From DQG towards DQG+T1+T2, one inequality at a time: triplet dichlorocarbene (CCl₂), (6e, 6o)

The model geometry, chosen for the triplet, is C2v, with these bond lengths in Å: each C–Cl 1.68. Angle: Cl1–C–Cl2 128°. H is the Coulomb Hamiltonian of 6 electrons in the 6 natural orbitals of a ³B₁ CASSCF/cc-pVTZ solution, with 17 inner orbitals (7 a₁, 2 a₂, 2 b₁, 6 b₂) kept full. This finite model is defined by its integrals in double precision, and its lower bounds say nothing about the continuum.

Orbitals (C2v labels; main atomic weights):
1 (a₁): σ(C–Cl); Cl 3p 52%, C 2s 40%
2 (b₂): σ(C–Cl); Cl 3p 61%, C 2p 37%
3 (b₁): C 2pπ
4 (a₁): on C; C 2p 58%, C 2s 28%
5 (a₁): σ*(C–Cl); Cl 3p 41%, C 2p 25%, C 2s 25%
6 (b₂): σ*(C–Cl); C 2p 49%, Cl 3p 34%

The determinant Φ with occupations |221100⟩ and unpaired spins up lies at −956.8055 hartree. E is H's lowest triplet eigenvalue, in millihartree (mEh) from there, and −E will be called the correlation energy. Starting from the DQG lower bound, how much does each short violated inequality of type T1 or T2 buy?

Energy bounds are rounded outwards (lower ones down, upper ones up). The gaps and percentages that follow come from the printed numbers.

⟨H⟩ is linear in the one- and two-electron density matrices (the moments), so its minimum under conditions that every state obeys is a lower bound, here certified in interval arithmetic. The minimizing moments are called the optimum. With annihilators a, occupations n = a†a and their total N, ⟨B†B⟩ ≥ 0 for any linear combination B of monomials aa (D), a†a† (Q) or a†a (G). For aaa (T1) or a†aa (T2), the three-electron terms cancel in ⟨B†B + BB†⟩ ≥ 0. With S_z = S = 1, the sum rules are ⟨X(N↑ − 4)⟩ = ⟨X(N↓ − 2)⟩ = ⟨XS₊⟩ = 0 for X = 1 or a†a.

Full CI (51 ³B₁ functions) gives a state Ψ with the leading weights |221100⟩ 0.973, |111111⟩ 0.0078, |021120⟩ 0.0041, |121110⟩ 0.0036, |201102⟩ 0.0036, |201120⟩ 0.0019 and occupations 1.977, 1.977, 1.000, 0.999, 0.027, 0.020. Ψ proves E ≤ −37.5140 and is numerically exact, so a lower bound's gap to that is its own slack. DQG gives E ≥ −39.393, a gap of 5.0% of the correlation energy, and DQG+T1+T2 gives E ≥ −37.5240 (0.027%, in 0.9 s). Each step below finds a few monomials that expose a violation in the last optimum, imposes the condition on all their combinations (a small block of its matrix), and minimizes again. Progress is given as a share of the way from DQG to DQG+T1+T2. Moments are uncertified, and those of the DQG optimum include the occupations 1.976, 1.974, 1.000, 1.000, 0.029, 0.021.

Step 1. The optimum violates T1 on orbitals 1, 2 [σ(C–Cl)], 4 [on C] and 5, 6 [σ*(C–Cl)]. Take B₁ = a₆↑a₅↑a₄↓, B₂ = a₆↑a₁↓a₁↑ and B₃ = a₆↑a₂↓a₂↑ (braces are anticommutators).
rounded mean of | Ψ | DQG
{B₁†, B₁} = n₄↓n₅↑n₆↑ + (1−n₄↓)(1−n₅↑)(1−n₆↑) = 1 − n₄↓ − n₅↑ − n₆↑ + n₄↓n₅↑ + n₄↓n₆↑ + n₅↑n₆↑ | 0.9745 | 0.9758
{B₂†, B₂} = n₁↑n₁↓n₆↑ + (1−n₁↑)(1−n₁↓)(1−n₆↑) | 0.0092 | 0.0090
{B₃†, B₃} = n₂↑n₂↓n₆↑ + (1−n₂↑)(1−n₂↓)(1−n₆↑) | 0.0032 | 0.0020
{B₁†, B₂} = [n₆↑ + (1−n₆↑)]a†₄↓a†₅↑a₁↓a₁↑ = a†₄↓a†₅↑a₁↓a₁↑ | −0.0049 | 0.0112
{B₁†, B₃} = [n₆↑ + (1−n₆↑)]a†₄↓a†₅↑a₂↓a₂↑ = a†₄↓a†₅↑a₂↓a₂↑ | −0.0244 | −0.0337
{B₂†, B₃} = [n₆↑ + (1−n₆↑)]a†₁↑a†₁↓a₂↓a₂↑ = a†₁↑a†₁↓a₂↓a₂↑ | 0.0045 | 0.0046
For B = B₁ − 7B₂ + 15B₃, the last column gives ⟨B†B + BB†⟩ = 0.9758 + 49×0.0090 + 225×0.0020 − 14×0.0112 − 30×0.0337 − 210×0.0046 = −0.2670, against 0.5369 in Ψ. Then E ≥ −39.340, up by 0.053, and 2.8% of the way.

Step 2. The optimum violates T1 on orbitals 1 [σ(C–Cl)], 4 [on C] and 5 [σ*(C–Cl)]. Take B₁ = a₅↓a₄↑a₁↑ and B₂ = a₄↓a₄↑a₁↑.
rounded mean of | Ψ | after step 1
{B₁†, B₁} = n₁↑n₄↑n₅↓ + (1−n₁↑)(1−n₄↑)(1−n₅↓) = 1 − n₁↑ − n₄↑ − n₅↓ + n₁↑n₄↑ + n₁↑n₅↓ + n₄↑n₅↓ | 0.0054 | 0.0038
{B₂†, B₂} = n₁↑n₄↑n₄↓ + (1−n₁↑)(1−n₄↑)(1−n₄↓) | 0.0013 | 0.0018
{B₁†, B₂} = [n₁↑n₄↑ − (1−n₁↑)(1−n₄↑)]a†₅↓a₄↓ = −(1 − n₁↑ − n₄↑)a†₅↓a₄↓ | −0.0026 | −0.0036
In the last column the cross term's size exceeds the Cauchy–Schwarz limit √(0.0038×0.0018) = 0.0026. For B = B₁ + B₂, ⟨B†B + BB†⟩ = 0.0038 + 0.0018 − 2×0.0036 = −0.0016, against 0.0015 in Ψ. Then E ≥ −39.299, up by 0.041, and 5.0% of the way.

Step 3. The optimum violates T1 on orbitals 1 [σ(C–Cl)] and 5, 6 [σ*(C–Cl)]. Take B₁ = a₆↓a₅↑a₁↑ and B₂ = a₆↑a₅↑a₁↓.
rounded mean of | Ψ | after step 2
{B₁†, B₁} = n₁↑n₅↑n₆↓ + (1−n₁↑)(1−n₅↑)(1−n₆↓) = 1 − n₁↑ − n₅↑ − n₆↓ + n₁↑n₅↑ + n₁↑n₆↓ + n₅↑n₆↓ | 0.0026 | 0.0011
{B₂†, B₂} = n₁↓n₅↑n₆↑ + (1−n₁↓)(1−n₅↑)(1−n₆↑) | 0.0014 | 0.0007
{B₁†, B₂} = [n₅↑ + (1−n₅↑)]a†₁↑a†₆↓a₆↑a₁↓ = a†₁↑a†₆↓a₆↑a₁↓ | 0.0013 | 0.0016
In the last column the cross term's size exceeds the Cauchy–Schwarz limit √(0.0011×0.0007) = 0.0009. For B = B₁ − B₂, ⟨B†B + BB†⟩ = 0.0011 + 0.0007 − 2×0.0016 = −0.0014, against 0.0014 in Ψ. Then E ≥ −39.285, up by 0.014, and 5.8% of the way.

Step 4. The optimum violates T1 on orbitals 1, 2 [σ(C–Cl)], 4 [on C] and 5 [σ*(C–Cl)]. Take B₁ = a₂↓a₂↑a₁↓, B₂ = a₅↑a₄↓a₁↓ and B₃ = a₅↓a₅↑a₁↓.
rounded mean of | Ψ | after step 3
{B₁†, B₁} = n₁↓n₂↑n₂↓ + (1−n₁↓)(1−n₂↑)(1−n₂↓) = 1 − n₁↓ − n₂↑ − n₂↓ + n₁↓n₂↑ + n₁↓n₂↓ + n₂↑n₂↓ | 0.9741 | 0.9770
{B₂†, B₂} = n₁↓n₄↓n₅↑ + (1−n₁↓)(1−n₄↓)(1−n₅↑) | 0.0048 | 0.0038
{B₃†, B₃} = n₁↓n₅↑n₅↓ + (1−n₁↓)(1−n₅↑)(1−n₅↓) | 0.0033 | 0.0024
{B₁†, B₂} = [n₁↓ + (1−n₁↓)]a†₂↑a†₂↓a₅↑a₄↓ = a†₂↑a†₂↓a₅↑a₄↓ | −0.0244 | −0.0322
{B₁†, B₃} = [n₁↓ + (1−n₁↓)]a†₂↑a†₂↓a₅↓a₅↑ = a†₂↑a†₂↓a₅↓a₅↑ | −0.0437 | −0.0474
{B₂†, B₃} = −[n₁↓n₅↑ − (1−n₁↓)(1−n₅↑)]a†₄↓a₅↓ = (1 − n₁↓ − n₅↑)a†₄↓a₅↓ | −0.0004 | −0.0005
For B = B₁ + 7B₂ + 12B₃, the last column gives ⟨B†B + BB†⟩ = 0.9770 + 49×0.0038 + 144×0.0024 − 14×0.0322 − 24×0.0474 − 168×0.0005 = −0.1636, against 0.2269 in Ψ. Then E ≥ −39.257, up by 0.028, and 7.3% of the way.

Step 5. The optimum violates T1 on orbitals 1, 2 [σ(C–Cl)] and 5, 6 [σ*(C–Cl)]. Take B₁ = a₆↓a₆↑a₁↓ and B₂ = a₆↓a₅↑a₂↓.
rounded mean of | Ψ | after step 4
{B₁†, B₁} = n₁↓n₆↑n₆↓ + (1−n₁↓)(1−n₆↑)(1−n₆↓) = 1 − n₁↓ − n₆↑ − n₆↓ + n₁↓n₆↑ + n₁↓n₆↓ + n₆↑n₆↓ | 0.0117 | 0.0119
{B₂†, B₂} = n₂↓n₅↑n₆↓ + (1−n₂↓)(1−n₅↑)(1−n₆↓) | 0.0032 | 0.0009
{B₁†, B₂} = [n₆↓ + (1−n₆↓)]a†₁↓a†₆↑a₅↑a₂↓ = a†₁↓a†₆↑a₅↑a₂↓ | 0.0058 | 0.0052
In the last column the cross term's size exceeds the Cauchy–Schwarz limit √(0.0119×0.0009) = 0.0033. For B = B₁ − 2B₂, ⟨B†B + BB†⟩ = 0.0119 + 4×0.0009 − 4×0.0052 = −0.0053, against 0.0013 in Ψ. Then E ≥ −39.218, up by 0.039, and 9.4% of the way.

Step 6. The optimum violates T2 on orbitals 2 [σ(C–Cl)] and 3 [C 2pπ]. For B = a†₂↑a₃↓a₃↑, {B†, B} = (1−n₂↑)n₃↑n₃↓ + n₂↑(1−n₃↑)(1−n₃↓) = n₂↑ − n₂↑n₃↑ − n₂↑n₃↓ + n₃↑n₃↓ has the rounded mean 0.0000 in Ψ, but −0.0006 in that optimum. Then E ≥ −39.206, up by 0.012, and 10% of the way.

Step 7. The optimum violates T1 on orbitals 1, 2 [σ(C–Cl)], 4 [on C] and 5, 6 [σ*(C–Cl)]. Take B₁ = a₆↓a₆↑a₅↓, B₂ = a₆↓a₄↑a₂↓ and B₃ = a₅↓a₄↑a₁↓.
rounded mean of | Ψ | after step 6
{B₁†, B₁} = n₅↓n₆↑n₆↓ + (1−n₅↓)(1−n₆↑)(1−n₆↓) = 1 − n₅↓ − n₆↑ − n₆↓ + n₅↓n₆↑ + n₅↓n₆↓ + n₆↑n₆↓ | 0.97729 | 0.97804
{B₂†, B₂} = n₂↓n₄↑n₆↓ + (1−n₂↓)(1−n₄↑)(1−n₆↓) | 0.00211 | 0.00257
{B₃†, B₃} = n₁↓n₄↑n₅↓ + (1−n₁↓)(1−n₄↑)(1−n₅↓) | 0.00291 | 0.00166
{B₁†, B₂} = [n₆↓ + (1−n₆↓)]a†₅↓a†₆↑a₄↑a₂↓ = a†₅↓a†₆↑a₄↑a₂↓ | 0.02160 | 0.03289
{B₁†, B₃} = [n₅↓ + (1−n₅↓)]a†₆↑a†₆↓a₄↑a₁↓ = a†₆↑a†₆↓a₄↑a₁↓ | −0.00131 | −0.01190
{B₂†, B₃} = [n₄↑ + (1−n₄↑)]a†₂↓a†₆↓a₅↓a₁↓ = a†₂↓a†₆↓a₅↓a₁↓ | 0.00209 | 0.00169
For B = B₁ − 15B₂ + 15B₃, the last column gives ⟨B†B + BB†⟩ = 0.97804 + 225×0.00257 + 225×0.00166 − 30×0.03289 − 30×0.01190 − 450×0.00169 = −0.17441, against 0.47899 in Ψ. Then E ≥ −39.154, up by 0.052, and 13% of the way.

Step 8. The optimum violates T1 on orbitals 2 [σ(C–Cl)], 4 [on C] and 5, 6 [σ*(C–Cl)]. Take B₁ = a₆↓a₄↓a₂↑, B₂ = a₆↓a₅↓a₂↑ and B₃ = a₆↓a₅↑a₂↓.
rounded mean of | Ψ | after step 7
{B₁†, B₁} = n₂↑n₄↓n₆↓ + (1−n₂↑)(1−n₄↓)(1−n₆↓) = 1 − n₂↑ − n₄↓ − n₆↓ + n₂↑n₄↓ + n₂↑n₆↓ + n₄↓n₆↓ | 0.0054 | 0.0043
{B₂†, B₂} = n₂↑n₅↓n₆↓ + (1−n₂↑)(1−n₅↓)(1−n₆↓) | 0.0023 | 0.0020
{B₃†, B₃} = n₂↓n₅↑n₆↓ + (1−n₂↓)(1−n₅↑)(1−n₆↓) | 0.0032 | 0.0019
{B₁†, B₂} = [n₂↑n₆↓ − (1−n₂↑)(1−n₆↓)]a†₄↓a₅↓ = −(1 − n₂↑ − n₆↓)a†₄↓a₅↓ | 0.0021 | 0.0032
{B₁†, B₃} = [n₆↓ + (1−n₆↓)]a†₂↑a†₄↓a₅↑a₂↓ = a†₂↑a†₄↓a₅↑a₂↓ | −0.0006 | −0.0007
{B₂†, B₃} = [n₆↓ + (1−n₆↓)]a†₂↑a†₅↓a₅↑a₂↓ = a†₂↑a†₅↓a₅↑a₂↓ | 0.0012 | 0.0011
For B = B₁ − B₂ + B₃, the last column gives ⟨B†B + BB†⟩ = 0.0043 + 0.0020 + 0.0019 − 2×0.0032 − 2×0.0007 − 2×0.0011 = −0.0018, against 0.0031 in Ψ. Then E ≥ −39.127, up by 0.027, and 14% of the way.

Some later steps, taken in the same way:
step | type | the block's lowest eigenvalue | E ≥ | of the way | gap over −E
10 | T1 | −0.00047 | −39.100 | 16% | 4.2%
15 | T2 | −0.00025 | −39.056 | 18% | 4.1%
20 | T1 | −0.00035 | −39.041 | 19% | 4.1%
30 | T1 | −0.00023 | −38.869 | 28% | 3.6%
40 | T1 | −0.00012 | −38.776 | 33% | 3.4%

At step 10, withdrawing the block of step 1, 2, 3, 4, 5, 6, 7 or 8 would cost 0.044, 0.024, 0.004, 0.066, 0.020, 0.002, 0.075 or 0.024 mEh. After step 40, the whole matrices still have an eigenvalue of −0.0011 in T1 and −0.0017 in T2.